Conditions for an energy difference from 2-RDM bounds: 7 electrons in 6 orbitals of the cyanomethyl radical with its C1–C2–N angle at 120°

The cyanomethyl radical (C₂H₂N, SMILES [CH2]C#N, with its heavy atoms numbered from the left), with its C1–C2–N angle set to 120°. It lies in the xy plane. Bond lengths in Å: C2–N 1.16. We keep 7 electrons in 6 localized ROHF/6-31G orbitals of the doublet, and freeze the other 14. Filled in the mean field: 1 = sp(N), 2 = πz(C2–N), 3 = π(C2–N). Half filled: 4 = pz(C1) − pz(N). Empty: 5 = π*(C2–N), 6 = πz*(C2–N).

H = Σ h_pq E_pq + ½ Σ (pq|rs)(E_pq E_rs − δ_qr E_ps), where E_pq = a_p†a_q + b_p†b_q, and a and b annihilate up and down electrons. Our bounds are for this finite model, defined by these rounded integrals, with h_pq = h_qp, (pq|rs) = (qp|rs) = (rs|pq) and all others zero. Repulsion integrals under 3 were replaced by their mean field. All energies are in millihartree.
h11 = −3418, h22 = −3107, h33 = −3020, h44 = −2090, h55 = −2899, h66 = −2594, h13 = −23, h15 = 3, h24 = 296, h26 = 195, h35 = 350, h46 = −388
(11|11) = 772, (11|22) = 473, (11|33) = 435, (11|44) = 267, (11|55) = 535, (11|66) = 443, (22|22) = 497, (22|33) = 453, (22|44) = 320, (22|55) = 482, (22|66) = 490, (33|33) = 509, (33|44) = 294, (33|55) = 523, (33|66) = 466, (44|44) = 489, (44|55) = 299, (44|66) = 347, (55|55) = 577, (55|66) = 489, (66|66) = 522
(12|12) = 42, (13|13) = 33, (14|14) = 14, (15|15) = 65, (16|16) = 43, (23|23) = 21, (24|24) = 57, (25|25) = 16, (26|26) = 130, (34|34) = 3, (35|35) = 171, (36|36) = 24, (45|45) = 4, (46|46) = 62, (56|56) = 22
(11|15) = 3, (11|24) = −116, (11|26) = −139, (11|35) = −173, (11|46) = 111, (22|24) = −60, (22|26) = −13, (22|35) = −34, (22|46) = 67, (33|13) = 4, (33|24) = −44, (33|26) = 19, (33|35) = 13, (33|46) = 55, (44|13) = 3, (44|15) = −9, (44|24) = 57, (44|35) = 8, (44|46) = −68, (55|15) = 4, (55|24) = −66, (55|26) = −23, (55|35) = −45, (55|46) = 75, (66|24) = −34, (66|26) = 30, (66|35) = 11, (66|46) = 49
(12|14) = −24, (12|16) = −40, (12|36) = −3, (13|15) = −44, (13|35) = −4, (14|16) = 24, (14|36) = 3, (15|24) = −4, (15|35) = 7, (15|46) = 3, (16|36) = 7, (23|34) = −4, (23|36) = 8, (23|45) = 6, (23|56) = 19, (24|26) = 50, (24|35) = 53, (24|46) = −53, (25|34) = 5, (25|36) = 16, (25|45) = −5, (26|35) = 115, (26|46) = −29, (34|36) = 3, (34|56) = −4, (35|46) = −38, (36|45) = −3, (36|56) = 8, (45|56) = 6

Let Δ be the energy of the lowest singlet with 6 electrons less that of the lowest doublet with 7, which is an ionization energy within these orbitals. The difference of two lower bounds only estimates Δ. A rigorous window takes each lower bound against the other state's upper bound, so its width is the sum of the two gaps. Which conditions narrow it? The variational 2-RDM (two-electron reduced density matrix) lower bound, or bootstrap, is a semidefinite program. Its unknowns are the one- and two-body moments (expectation values), and it minimizes ⟨H⟩ under conditions that the true state meets. The moments that it finds, the minimizer, need not be those of any state. They can be taken real, and averaged over spin rotations and the changes of orbitals' signs that leave H unchanged. For an open shell, averaging over rotations makes the program smaller but the bound weaker. We start with the sum rules ⟨N⟩ = 7, ⟨E_pq N⟩ = 7⟨E_pq⟩ and ⟨S²⟩ = ¾ for the doublet, or ⟨N⟩ = 6, ⟨E_pq N⟩ = 6⟨E_pq⟩ and ⟨S²⟩ = 0 for the singlet, and with ⟨O†O⟩ ≥ 0 for every O that removes two electrons (the P condition), adds two (Q) or moves one (G). At each step we try further conditions, going on to larger ones, up to a limit, if none gains much. We shortlist them by their results, and from that list keep for both states the cheapest that narrows the window at least half as much as the best. Where a cost differs between the states we give the larger.

For orbital 1, say, α1 = a1†a1, β1 = b1†b1, α1′ = 1 − α1, n1 = E11, m1 = 2 − n1, S1 is its spin, and z1, s1 and d1 project on zero, single and double occupation. Numbers are computed in floating point unless they are called proved. Proved bounds are rounded outwards. Unproved energies and gains can be off by 1 in their last digit, as we round them so that they add up. Working uses the printed numbers, an expectation value given without working uses the unrounded moments, and a 0 may be a small number rounded.

The upper bounds come from trial states. Their main configurations are given as the number of electrons in each orbital, with their weights rounded down.
With 7 electrons, the lowest doublet eigenvector is at −12560.135, with 222100 90.4%, 220120 2.6%, 211111 1.9%, 212101 1.7%, 202102 1.1%, 211210 0.35%.
With 6 electrons, the lowest singlet eigenvector is at −12187.959, with 222000 81.3%, 212100 8.9%, 220020 2.5%, 211011 1.6%, 211110 1.1%, 202200 0.85%.
They put Δ at 372.176.

Step 1. P, Q and G leave gaps of 13.555 and 12.419. So the difference of the two lower bounds has an error of +1.136, and the window on Δ has width 25.974.

We look at the doublet. We show a few of the moments, rounded, in units of 10⁻³. We mostly pick ones that differ a lot from the trial state's, or that a test below depends on.
moment | meaning | trial state | minimizer
d6 | πz*(C2–N) doubly occupied | 14 | 32
m2n6 | holes in πz(C2–N) times electrons in πz*(C2–N) | 95 | 136
S3·S4 | spin correlation of π(C2–N) and orbital 4 | −2 | 21
S4·S5 | spin correlation of orbital 4 and π*(C2–N) | 1 | 16
S4·S6 | spin correlation of orbital 4 and πz*(C2–N) | −14 | −37
E62 | an electron from πz(C2–N) to πz*(C2–N) | 50 | 48
E62E53 | electrons from πz(C2–N) to πz*(C2–N) and from π(C2–N) to π*(C2–N) | −255 | −300
Against the trial state, the minimizer changes the terms of H that move no electrons by +18.83. Among the others, it saves most on moving an electron from πz(C2–N) to πz*(C2–N) (−10.90), then two electrons from πz(C2–N) and π(C2–N) to π*(C2–N) and πz*(C2–N) (−10.45), then an electron from orbital 4 to πz*(C2–N) (−6.35).

To find the numbered tests, we scan thousands of simple inequalities at the minimizer, and pick a few that it breaks, favouring short ones with a large estimated gain.

(1) The spin of orbital 4 can couple to πz*(C2–N) only while that holds one electron, and S4·S6 is −¾ in a singlet and ¼ in a triplet. So S4·S6 ≥ −¾ s6.
⟨¾ s6 + S4·S6⟩ = ¾(17) + (−37) = −24.25, which is impossible. The trial state gives 17.7.

(2) X = α4 + α6 − α2′ takes integer values, so X(X − 1) ≥ 0.
⟨½X(X − 1)⟩ = ⟨α2′ − α2′α4 − α2′α6 + α4α6⟩ = 45 − 29 − 36 + 7 = −13, which is impossible. The trial state gives 2.1.

We look at the singlet.
moment | meaning | trial state | minimizer
d5 | π*(C2–N) doubly occupied | 33 | 41
m1n4 | holes in sp(N) times electrons in orbital 4 | 12 | 70
m1n5 | holes in sp(N) times electrons in π*(C2–N) | 10 | 65
S2·S5 | spin correlation of πz(C2–N) and π*(C2–N) | 6 | 14
E62E53 | electrons from πz(C2–N) to πz*(C2–N) and from π(C2–N) to π*(C2–N) | −242 | −283
Against the trial state, the minimizer changes the terms of H that move no electrons by +21.59. Among the others, it saves most on moving two electrons from πz(C2–N) and π(C2–N) to π*(C2–N) and πz*(C2–N) (−10.06), then an electron from πz(C2–N) to orbital 4 (−6.03), then a pair from sp(N) to π*(C2–N) (−4.98).

(3) W = 3 S3·S5 − 5 S2·S5 vanishes unless π*(C2–N) has an unpaired electron. If only orbital 3 has one too, W ≥ −9/4, and if only 2 has, W ≥ −5/4. If both have, W is −½ in the quartet and −3 or 4 in the doublets. So W ≥ −3 s5.
⟨3 s5 + 3 S3·S5 − 5 S2·S5⟩ = 3(34) + 3(−24) − 5(14) = −40, which is impossible. The trial state gives 9.5. Mixing in 40/49.5 ≈ 81% of the trial state would repair it, so alone it can close at most that much of the gap.

Erdahl's T2 condition is ⟨O†O + OO†⟩ ≥ 0 for any sum O of products of a creator followed by two annihilators. The three-body terms cancel. T2′ extends T2 by letting each of its two squares add its own single annihilators, on any of the same orbitals, to O. Braces limit O to some orbitals. Three sets in braces give the orbitals for each of O's three factors. Doublet or quartet limits O to that spin. We can ask that a few orbitals have a positive reduced density matrix, with only the electron numbers and spins that the other orbitals can complete. Its higher moments are new unknowns, shared with any other condition on those orbitals.
A condition's cost is its number of Lagrange multipliers: one for an equation or inequality, and r(r + 1)/2 for each spin block with r rows, which makes 2034 for P, Q and G. Its gain is the rise in the bound when we add it and solve again.
To search for good orbitals for a type of condition, we estimate the gains of many choices for one state, solve with up to three of the most promising, and list the best for that state. Other candidates may just take the orbitals of a numbered test. In all we solve with 18 conditions, and list 9.
condition | cost | doublet's gain | singlet's gain | error | width
(2) alone | 1 | 2.248 | 0.177 | −0.935 | 23.549
(3) alone | 1 | 0.186 | 0.432 | +1.382 | 25.356
density matrix of {4,6} | 15 | 0.981 | 0.097 | +0.252 | 24.896
(1) for every choice of orbitals | 30 | 0.851 | 0.004 | +0.289 | 25.119
T2 on {4,6} | 39 | 0.863 | 0.000 | +0.273 | 25.111
T2′ on {2,5} | 81 | 0.188 | 0.093 | +1.041 | 25.693
density matrix of {2,4,6} | 105 | 4.439 | 2.225 | −1.078 | 19.310
T2′ on {2,4,6}†{4}{2,4,6} | 252 | 3.380 | 0.775 | −1.469 | 21.819
quartet T2 on {2,3,4,6} | 300 | 3.467 | 1.290 | −1.041 | 21.217
We keep the density matrix of {2,4,6}, and the gaps become 9.116 and 10.194.

Step 2. The singlet has the larger gap. The unit is now 10⁻⁴.
moment | meaning | trial state | minimizer
m1m3 | holes in sp(N) times holes in π(C2–N) | 19 | 418
m3n5 | holes in π(C2–N) times electrons in π*(C2–N) | 1611 | 1905
n4n5 | electrons in orbital 4 times electrons in π*(C2–N) | 262 | 781
S2·S5 | spin correlation of πz(C2–N) and π*(C2–N) | 59 | 148
E62E53 | electrons from πz(C2–N) to πz*(C2–N) and from π(C2–N) to π*(C2–N) | −2417 | −2682

T1 is like T2, but for products of three annihilators. The negative eigenvalues of the whole T1 matrix, over spin orbitals, add up to −2690 in those units, with most weight on products of the orbitals 235 (11%), 156 (9%), 234 (7%) and 335 (6%). Those of T2 add up to −13100, led by 5†35 (4%), 3†16 (3%), 3†15 (3%) and 4†35 (3%).

(4) The spin of πz(C2–N) can couple to π*(C2–N) only while that holds one electron. So S2·S5 ≤ ¼ s5.
⟨¼ s5 − S2·S5⟩ = ¼(333) − 148 ≈ −65, which is impossible. The trial state gives 36.

(5) This tests the amplitude for moving a pair from sp(N) to π(C2–N) with the T1 operators u = a3b3a5 and v = a1b1a5, writing (u,v) for ⟨u†v + vu†⟩.
(u,u) = ⟨α3β3α5 + α3′β3′α5′⟩ = ⟨α5 + α3′β3′ − α3′α5 − β3′α5⟩ = 576 + 363 − 556 − 396 = −13, which is already impossible
(v,v) = ⟨α1β1α5 + α1′β1′α5′⟩ = ⟨α5 + α1′β1′ − α1′α5 − β1′α5⟩ = 576 + 158 − 124 − 131 = 479
(u,v) = ⟨a3†b3†b1a1⟩ = 149
For O = 3u − v, (O,O) = 9(−13) + 479 − 6(149) = −532, which is impossible. The trial state gives 283.

We solve with 39 conditions, and list 11. From a long list like this one we also drop some at random, but never the best of all for that state.
condition | cost | doublet's gain | singlet's gain | error | width
(5) with any coefficients | 3 | 0.047 | 0.331 | −0.794 | 18.932
(4) for every choice of orbitals | 30 | 0.154 | 0.319 | −0.913 | 18.837
T2 on {1,4} | 39 | 0.001 | 0.052 | −1.027 | 19.257
T2′ on {2,5} | 81 | 0.061 | 0.129 | −1.010 | 19.120
density matrix of {1,3,5} | 105 | 0.462 | 1.384 | −0.156 | 17.464
T2′ on {2,4,6}†{3,5}{3,5} | 259 | 0.568 | 0.824 | −0.822 | 17.918
T2′ on {1,3,4,5}†{1,5}{3,5} | 744 | 0.304 | 1.008 | −0.374 | 17.998
quartet T2 on {2,4,5,6}†{2,3,4,5}{3,4,5,6} | 820 | 1.118 | 2.910 | +0.714 | 15.282
T1 on {1,2,3,5,6} | 875 | 1.813 | 3.027 | +0.136 | 14.470
T2′ on {1,2,3,4,5,6}†{3,5}{5,6} | 1656 | 1.581 | 2.074 | −0.585 | 15.655
T1 on {2,5,6}{1,2,3,5}{1,3,4,5,6} | 1901 | 2.976 | 4.250 | +0.196 | 12.084
We keep quartet T2 on {2,4,5,6}†{2,3,4,5}{3,4,5,6}, and the gaps become 7.998 and 7.284.

Step 3. The doublet has the larger gap.
moment | meaning | trial state | minimizer
z3 | π(C2–N) empty | 307 | 359
m3n5 | holes in π(C2–N) times electrons in π*(C2–N) | 1484 | 1697
S2·S3 | spin correlation of πz(C2–N) and π(C2–N) | −90 | −144
S4·S5 | spin correlation of orbital 4 and π*(C2–N) | 11 | 109
E52E63 | electrons from πz(C2–N) to π*(C2–N) and from π(C2–N) to πz*(C2–N) | 307 | 35

(6) The spin of π(C2–N) can't pair fully with πz(C2–N) and π*(C2–N) at once. They have spin j ≤ 1, and its product with a spin ½ is at least −(j + 1)/2. So S3·(S2 + S5) ≥ −s3.
⟨s3 + S2·S3 + S3·S5⟩ = 269 + (−144) + (−170) = −45, which is impossible. The trial state gives 21.2. So alone it can close at most 45/66.2 ≈ 68% of the gap.

(7) X = α5 + β5 − α1′ − α3′ takes integer values, so X(X − 1) ≥ 0.
⟨½X(X − 1)⟩ = ⟨α1′ + α3′ + α1′α3′ − α1′α5 − α1′β5 − α3′α5 − α3′β5 + α5β5⟩ = 70 + 493 + 24 − 67 − 64 − 481 − 367 + 368 = −24, which is impossible. The trial state gives 21.

We solve with 21 conditions, and list 11.
condition | cost | doublet's gain | singlet's gain | error | width
(6) alone | 1 | 0.092 | 0.000 | +0.622 | 15.190
(7) for every choice of orbitals | 60 | 0.225 | 0.000 | +0.489 | 15.057
density matrix of {1,3,5} | 105 | 0.507 | 1.004 | +1.211 | 13.771
T2′ on {2,3,5} | 606 | 0.327 | 0.029 | +0.416 | 14.926
density matrix of {2,3,5,6} | 860 | 2.154 | 0.930 | −0.510 | 12.198
density matrix of {1,2,3,5} | 860 | 1.894 | 1.995 | +0.815 | 11.393
T1 on {1,2,3,5,6} | 875 | 1.507 | 1.548 | +0.755 | 12.227
T2′ on {3,5}†{2,3,6}{2,3,4,5,6} | 1549 | 1.734 | 0.281 | −0.739 | 13.267
all of T1 | 2695 | 3.069 | 2.874 | +0.519 | 9.339
T2′ on {2,3,5,6} | 2928 | 1.136 | 0.236 | −0.186 | 13.910
T2′ on {2,3,4,5,6}†{4,5,6}{3,4,5,6} | 4120 | 2.825 | 0.964 | −1.147 | 11.493
We keep the density matrix of {1,2,3,5}, and the gaps become 6.104 and 5.289. The window is narrower, but the two errors cancel less well than before.

Step 4. The doublet has the larger gap.
moment | meaning | trial state | minimizer
m3n5 | holes in π(C2–N) times electrons in π*(C2–N) | 1484 | 1632
S2·S4 | spin correlation of πz(C2–N) and orbital 4 | −28 | −67
S4·S5 | spin correlation of orbital 4 and π*(C2–N) | 11 | 116
E62 | an electron from πz(C2–N) to πz*(C2–N) | 504 | 511
E62E53 | electrons from πz(C2–N) to πz*(C2–N) and from π(C2–N) to π*(C2–N) | −2551 | −2810

(8) This tests the spins and occupations of π(C2–N), orbital 4 and π*(C2–N) with the T1 operators u = a3b4a5, v = a3a4b5 and w = b3a4a5.
(u,u) = ⟨α3β4α5 + α3′β4′α5′⟩ = ⟨α3′ − α3′β4 − α3′α5 + β4α5⟩ = 493 − 254 − 467 + 235 = 7
(v,v) = ⟨α3α4β5 + α3′α4′β5′⟩ = ⟨α3′ − α3′α4 − α3′β5 + α4β5⟩ = 493 − 271 − 348 + 235 = 109
(w,w) = ⟨β3α4α5 + β3′α4′α5′⟩ = ⟨β3′ − β3′α4 − β3′α5 + α4α5⟩ = 493 − 254 − 348 + 312 = 203
(u,v) = ⟨−a4†b5†b4a5⟩ = 78
(u,w) = ⟨−a3†b4†b3a4⟩ = −17
(v,w) = ⟨−a3†b5†b3a5⟩ = −119
For O = 3u − 2v − w, (O,O) = 9(7) + 4(109) + 203 − 12(78) − 6(−17) + 4(−119) = −608, which is impossible. The trial state gives 489. So alone it can close at most 608/1097 ≈ 55% of the gap.

We solve with 17 conditions, and list 10.
condition | cost | doublet's gain | singlet's gain | error | width
(8) alone | 1 | 0.065 | 0.000 | +0.750 | 11.328
density matrix of {3,4,5} | 105 | 0.152 | 0.000 | +0.663 | 11.241
T2 on {3,4,5} | 423 | 0.067 | 0.000 | +0.748 | 11.326
density matrix of {2,3,5,6} | 860 | 1.285 | 0.634 | +0.164 | 9.474
T2′ on {2,3,4,5}†{5,6}{4,5,6} | 981 | 0.763 | 0.000 | +0.052 | 10.630
quartet T2 on {2,3,4,5,6} | 1275 | 0.331 | 0.306 | +0.790 | 10.756
density matrices of {2,3,5,6} and {3,4,5,6} | 1720 | 1.698 | 1.029 | +0.146 | 8.666
all of T1 | 2695 | 1.639 | 1.309 | +0.485 | 8.445
quartet T2 | 4095 | 0.667 | 1.218 | +1.366 | 9.508
T2 on {2,3,4,5,6}†{2,3,5,6}{2,3,4,5,6} | 8535 | 1.700 | 0.433 | −0.452 | 9.260
We keep the density matrix of {2,3,5,6}, and the gaps become 4.819 and 4.655.

Step 5. The doublet has the larger gap.
moment | meaning | trial state | minimizer
n5 | electrons in π*(C2–N) | 935 | 1038
S2·S4 | spin correlation of πz(C2–N) and orbital 4 | −28 | −59
S4·S5 | spin correlation of orbital 4 and π*(C2–N) | 11 | 81
E53² | a pair from π(C2–N) to π*(C2–N) | −3322 | −3443
E62E53 | electrons from πz(C2–N) to πz*(C2–N) and from π(C2–N) to π*(C2–N) | −2551 | −2764

We solve with 8 conditions, and list 5.
condition | cost | doublet's gain | singlet's gain | error | width
density matrix of {2,3,4,5} | 860 | 0.520 | 0.199 | −0.157 | 8.755
T2′ on {2,3,4,5} | 2928 | 0.097 | 0.000 | +0.067 | 9.377
T2 on {2,3,4,5,6} | 9150 | 1.131 | 0.321 | −0.646 | 8.022
T2 on {1,2,3,4,5} | 9150 | 0.245 | 0.288 | +0.207 | 8.941
T2′ on {2,3,4,5,6} | 10455 | 2.868 | 2.272 | −0.432 | 4.334
We keep T2′ on {2,3,4,5,6}, and the gaps become 1.951 and 2.383. The window is narrower, but the two errors cancel less well than before.

In one more step we find no promising test that differs much from the earlier ones. We solve with 6 conditions, but the one that we would keep narrows the window by only 6%. We stop without it.

For comparison, P, Q and G would leave 5.441 and 5.470 with all of T1 at a cost of 2695, or 1.186 and 1.195 with all of T2′ at a cost of 30201.

For the member of the multiplet with Sz = S, which S₊ annihilates, instead of the average over rotations, P, Q and G alone would cost 5772 and leave an energy gap of 6.391 for the doublet.

For the conditions that we kept, the Lagrange multipliers write H as a constant plus terms with nonnegative expectation values (a sum-of-squares certificate, too long to print). Rounding them and the trial states, checking in exact arithmetic and rounding the result outwards proves −12562.087 ≤ E(doublet) ≤ −12560.134 and −12190.343 ≤ E(singlet) ≤ −12187.958.
So 369.791 ≤ Δ ≤ 374.129.